Casimir bounds for spins 1/2 on a strip of 8 edge-sharing triangles

All 10 sites have spin s = 1/2. H = Σ J Sᵢ·Sⱼ over 17 bonds:
J = 2 on 1–3, 2–4, 3–5, 4–6, 5–7, 6–8, 7–9, 8–10
J = −1 on 1–2, 2–3, 3–4, 4–5, 5–6, 6–7, 7–8, 8–9, 9–10
Bound E₀, the lowest of its 1024 energies, by splitting H into solvable pieces.

Bounds are rounded outwards (lower ones down, upper ones up). Gaps, the slack and its shares come from the printed numbers.

If H is a sum of pieces, E₀ is at least the sum of their lowest eigenvalues. S(A) sums the spins on the sites A, so S(A)² = Σ s(s+1) + 2Σ Sᵢ·Sⱼ. Two such spins of sizes a and b, coupled to c (written a ⊗ b → c), have S(A)·S(B) = [c(c+1) − a(a+1) − b(b+1)]/2. Images are under (1 10)(2 9)(3 8)(4 7)(5 6).

Minimizing each bond, E₀ ≥ −9×(1/2)×(1/2) − 8×2×(1/2)×(1/2 + 1) = −14.25. That would need S₃·S(1,5) = −2×0.75 = −1.5, below its minimum −1.

A star is a site with some of its neighbours. A linear program shares the couplings among stars:
  2 S₃·S(1,5) ≥ −2×(1/2)×(1 + 1) = −2; likewise S₈·S(6,10)
  2 S₄·S(2,6) ≥ −2×(1/2)×(1 + 1) = −2; likewise S₇·S(5,9)
  −S₁·S₂ ≥ −(1/2)×(1/2) = −0.25; likewise S₉·S₁₀
  −S₂·S₃ ≥ −(1/2)×(1/2) = −0.25; likewise S₈·S₉
  −S₃·S₄ ≥ −(1/2)×(1/2) = −0.25; likewise S₇·S₈
  −S₄·S₅ ≥ −(1/2)×(1/2) = −0.25; likewise S₆·S₇
  −S₅·S₆ ≥ −(1/2)×(1/2) = −0.25
So E₀ ≥ −2×2 − 2×2 − 2×0.25 − 2×0.25 − 2×0.25 − 2×0.25 − 0.25 = −10.25. Triangles such as S(1,2,3)² gain nothing. Bicliques such as S(1,4)·S(2,3) gain nothing.

S(A)², S(B)² and S(A)·S(B) commute, so mixed pieces are solvable too, bonded or not:
  −S₂·S(1,3,6) + (1/6) S(1,3,6)² is least at 1/2 ⊗ 3/2 → 2: −(3/4) + (1/6)×(15/4) = −1/8 [2 images]
  (3/4) S(1,3,5)² ≥ (3/4)×(1/2)×(3/2) = 9/16; likewise S(6,8,10)²
  S(2,4,6)² ≥ (1/2)×(3/2) = 3/4; likewise S(5,7,9)²
  −S₄·S(3,5) + (1/4) S(3,5)² is least at 1/2 ⊗ 1 → 3/2: −(1/2) + (1/4)×2 = 0 [2 images]
  (1/6) S₁·S₃ ≥ −(1/6)×(1/2)×(1/2 + 1) = −1/8; likewise S₈·S₁₀
  −(3/2) S₁·S₅ ≥ −(3/2)×(1/2)×(1/2) = −3/8; likewise S₆·S₁₀
  −(1/3) S₁·S₆ ≥ −(1/3)×(1/2)×(1/2) = −1/12; likewise S₅·S₁₀
  −S₂·S₆ ≥ −(1/2)×(1/2) = −1/4; likewise S₅·S₉
  −(1/3) S₃·S₆ ≥ −(1/3)×(1/2)×(1/2) = −1/12; likewise S₅·S₈
  −S₅·S₆ ≥ −(1/2)×(1/2) = −1/4
Pairs in several pieces get their full J: 3/2 + 1/3 + 1/6 = 2 on 1–3; 3/2 − 3/2 = 0 on 1–5; 1/3 − 1/3 = 0 on 1–6, 3–6; 2 − 2×1 = 0 on 2–6; 3/2 + 1/2 = 2 on 3–5 (and pairs equivalent by symmetry). Subtract the squares' s(s+1) terms, (25/2)×(3/4) = 75/8. So E₀ ≥ −2×1/8 + 2×9/16 + 2×3/4 − 2×1/8 − 2×3/8 − 2×1/12 − 2×1/4 − 2×1/12 − 1/4 − 75/8 = −109/12.

Any state's mean energy bounds E₀ from above. A collinear state with 3, 4, 7, 8 down frustrates 2–3, 4–5, 6–7, 8–9 and gives −8×0.5 − 5×0.25 + 4×0.25 = −4.25. In a coupled state Sᵢ acts as gᵢS(A) (projection theorem), with g = 1 at first. Joining A to B adds the energy K times the product S(A)·S(B), where K = Σ J gᵢgⱼ over the bonds between them:
  Align S(2,6) to 1: g = 1/2.
  Align S(5,9) to 1: g = 1/2.
  S(2,6) with S₄, 1 ⊗ 1/2 → 1/2: product (0.75 − 2 − 0.75)/2 = −1, K = 2×2×(1/2) = 2, energy −2; g scales by (2 − 1)/0.75 = 4/3 and −1/3.
  S(2,4,6) with S₁₀, 1/2 ⊗ 1/2 → 1: product (2 − 0.75 − 0.75)/2 = 0.25, K = 0, energy 0; g scales by 1/2 and 1/2.
  S(5,9) with S₇, 1 ⊗ 1/2 → 1/2: product (0.75 − 2 − 0.75)/2 = −1, K = 2×2×(1/2) = 2, energy −2; g scales by (2 − 1)/0.75 = 4/3 and −1/3.
  S(2,4,6,10) with S₈, 1 ⊗ 1/2 → 1/2: product (0.75 − 2 − 0.75)/2 = −1, K = 2×(1/3) + 2×(1/2) = 5/3, energy −5/3; g scales by (2 − 1)/0.75 = 4/3 and −1/3.
  S₁ with S(5,7,9), 1/2 ⊗ 1/2 → 1: product (2 − 0.75 − 0.75)/2 = 0.25, K = 0, energy 0; g scales by 1/2 and 1/2.
  S(1,5,7,9) with S₃, 1 ⊗ 1/2 → 1/2: product (0.75 − 2 − 0.75)/2 = −1, K = 2×(1/2) + 2×(1/3) = 5/3, energy −5/3; g scales by (2 − 1)/0.75 = 4/3 and −1/3.
  S(1,3,5,7,9) with S(2,4,6,8,10), 1/2 ⊗ 1/2 → 1: product (2 − 0.75 − 0.75)/2 = 0.25, K = −2×1×(4/9)×(2/3) − 2×1×(−1/3)×(4/9) − 2×1×(−1/3)×(−2/9) − 2×1×(−2/9)×(4/9) − 1×(4/9)×(4/9) = −4/9, energy −1/9.
So E₀ ≤ −2×2 − 2×5/3 − 1/9 = −67/9, with S = 1.

method | certified E₀ | relative gap to −7.8873
17 bonds | ≥ −14.2500 | 81%
+ 76 stars | ≥ −10.2500 | 30%
+ 8 triangles | ≥ −10.2500 | 30%
+ 7 bicliques | ≥ −10.2500 | 30%
19 pieces as above | ≥ −9.0834 | 15%
best mixed pieces found (0.7 s) | ≥ −8.4862 | 7.6%
SDP, ⟨O†O⟩ ≥ 0 for O linear in the spins (25 moments, <0.1 s) | ≥ −12.7984 | 62%
SDP, O quadratic (355 moments, 0.2 s) | ≥ −7.9237 | 0.46%
collinear | ≤ −4.2500 | 46%
coupled | ≤ −7.4444 | 5.6%
diagonalization (blocks ≤ 90, <0.1 s) | −7.8874 to −7.8873 | 0

Uncertified ⟨Sᵢ·Sⱼ⟩, averaged over images, in the ground state (coupled state in brackets): 0.100 (0.074) on 1–2, −0.557 (−0.500) on 1–3, −0.051 (−0.037) on 2–3, −0.590 (−0.500) on 2–4, 0.047 (0.019) on 3–4, −0.400 (−0.333) on 3–5, −0.020 (−0.025) on 4–5, −0.364 (−0.500) on 4–6, 0.092 (0.049) on 5–6. The last split's slack, −7.8873 + 9.0834 = 1.1961, divides among its pieces by how far their means in that state (from unrounded correlations) exceed their minima:
piece | mean | minimum | share with images
−S₄·S(3,5) + 0.25 S(3,5)² | 0.147 | 0 | 25%
−(1/3) S₃·S₆ | 0.027 | −1/12 | 18%
−S₅·S₆ | −0.09 | −0.25 | 13%
−S₂·S(1,3,6) + (1/6) S(1,3,6)² | −0.066 | −0.125 | 10%
−(1/3) S₁·S₆ | −0.036 | −1/12 | 8%
−1.5 S₁·S₅ | −0.328 | −0.375 | 8%
−S₂·S₆ | −0.216 | −0.25 | 6%
(1/6) S₁·S₃ | −0.093 | −0.125 | 5%
S(2,4,6)² | 0.774 | 0.75 | 4%
0.75 S(1,3,5)² | 0.580 | 0.5625 | 3%

Diagonalization finds S = 1 for the ground state. It puts other total spins, led by 0, above −7.5433, so at least 0.344 higher.